Bound states of a waveguide junction with four leads

· · · · ↑ · · ·
← A · B C · · ·
· D E F G · · ↑
· H I J K L M N
· · · · · · ↓ ·

A to N are unit squares. Each arrow continues its row or column to infinity. With hard walls, bound the eigenvalues λₙ of −∇² below the continuum.

Bounds are rounded outwards (lower ones down, upper ones up). Gaps and binding energies come from the printed numbers.

The leads are 1 wide, so the continuum's edge is π² = 9.869604. Cutting off the leads and separating these pieces, with Neumann conditions on all sides that aren't entirely wall, can only lower any level that lies below the edge:

piece | size | hard on | levels/π²
A | 1×1 | right, top | (1/2)² + (1/2)² = 1/2; too high: (1/2)² + (3/2)² = 5/2
BC | 2×1 | left, right | (1/2)² + 0 = 1/4; too high: 1 + 0 = 1
DEFG | 4×1 | left, right | (1/4)² + 0 = 1/16; (1/2)² + 0 = 1/4; (3/4)² + 0 = 9/16; too high: 1 + 0 = 1
HIJK | 4×1 | left, bottom | (1/8)² + (1/2)² = 17/64; (3/8)² + (1/2)² = 25/64; (5/8)² + (1/2)² = 41/64; too high: (7/8)² + (1/2)² = 65/64
L | 1×1 | bottom, top | too high: 0 + 1 = 1
M | 1×1 | top | 0 + (1/2)² = 1/4; too high: 1 + (1/2)² = 5/4
N | 1×1 | right, bottom | (1/2)² + (1/2)² = 1/2; too high: (1/2)² + (3/2)² = 5/2

With ten values below 1, at most ten levels lie there. Hard walls around BCFGJK (2×3, with 13/36 and 25/36) and DEHI (2×2, with 1/2) prove at least three.

Cut each lead off. A hard wall at the cut raises the levels. A Robin wall with the coefficient κ = √(t − ε), where t is that lead's threshold, can only lower any level that lies below the energy ε. With ε at the edge, finite elements (Lehmann–Goerisch from below, Ritz from above) bracket the count:

lead kept, in widths | Robin levels ≥ | hard levels ≤ | count | time
0 | 2.455, 4.017, 5.667, 6.052, 7.111, 8.321, 9.370, 9.735, 11.05 | 2.497, 4.131, 6.236, 7.274, 9.816, 10.43 | 5 to 8 | 0.5 s
1/2 | 2.478, 4.080, 5.939, 7.164, 7.387, 8.782, 9.567, 9.927 | 2.481, 4.089, 6.008, 7.225, 8.111, 9.271, 10.39 | 6 to 7 | 0.7 s
3/2 | 2.479, 4.084, 5.972, 7.203, 7.653, 8.947, 9.655, 9.901 | 2.480, 4.085, 5.974, 7.206, 7.691, 9.018, 9.883 | 6 to 7 | 0.9 s

Putting ε at each level gives the lower bounds below, and trial tails that decay at the rate κ give the upper ones. Binding is the edge minus the upper bound.

n | κ | lower | upper | binding/edge | gap/binding
1 | 2.718 | 2.47949 | 2.47950 | 74.9% | 0.00014%
2 | 2.404 | 4.08440 | 4.08442 | 58.6% | 0.00035%
3 | 1.973 | 5.97290 | 5.97295 | 39.5% | 0.0013%
4 | 1.632 | 7.20434 | 7.20442 | 27.0% | 0.0030%
5 | 1.482 | 7.67142 | 7.67171 | 22.3% | 0.013%
6 | 0.9429 | 8.97978 | 8.98017 | 9.01% | 0.044%
7 | 0.3834 | 9.72244 | 9.72251 | 1.49% | 0.048%

So exactly seven levels lie below the edge, and the hard walls miss one. The maps give the trial probabilities in percent (uncertified), with the sign of ψ, or ± where both signs matter.

n = 1, with under 1% in the leads:
<1  ·  5  4  ·  ·  ·
 2 11 31 13  ·  ·  ·
 2 10 16  6 <1 <1 <1

n = 2, with under 1% in the leads:
 +1   ·  −5  −6   ·   ·   ·
+14 +19  ±7 −12   ·   ·   ·
+11 +20  ±2  −3  <1  <1  <1

n = 3, with 2% in the leads:
 +1   · +16 +23   ·   ·   ·
 +6  ±2  ±8  ±7   ·   ·   ·
 +3  ±2 −18 −11  −1  <1  <1

n = 4, with 1% in the leads:
 +3   ·  −2  <1   ·   ·   ·
+15  ±7 −12 +11   ·   ·   ·
 +7  ±5  ±6 +23  +4  +3  +1

n = 5, with 17% in the leads:
 <1   ·  <1  <1   ·   ·   ·
 −1  ±1  ±1  −1   ·   ·   ·
 <1  <1  ±1  −1  +6 +52 +19

n = 6, with 16% in the leads:
+28   ·  ±1  −6   ·   ·   ·
+14  ±3  +9  ±1   ·   ·   ·
 −5 −12  ±1  −3  −1  <1  <1

n = 7, with 44% in the leads:
 +9   ·  ±2 +16   ·   ·   ·
 ±2  ±1  −8  −3   ·   ·   ·
 −2  +4  +8  +1  <1  <1  <1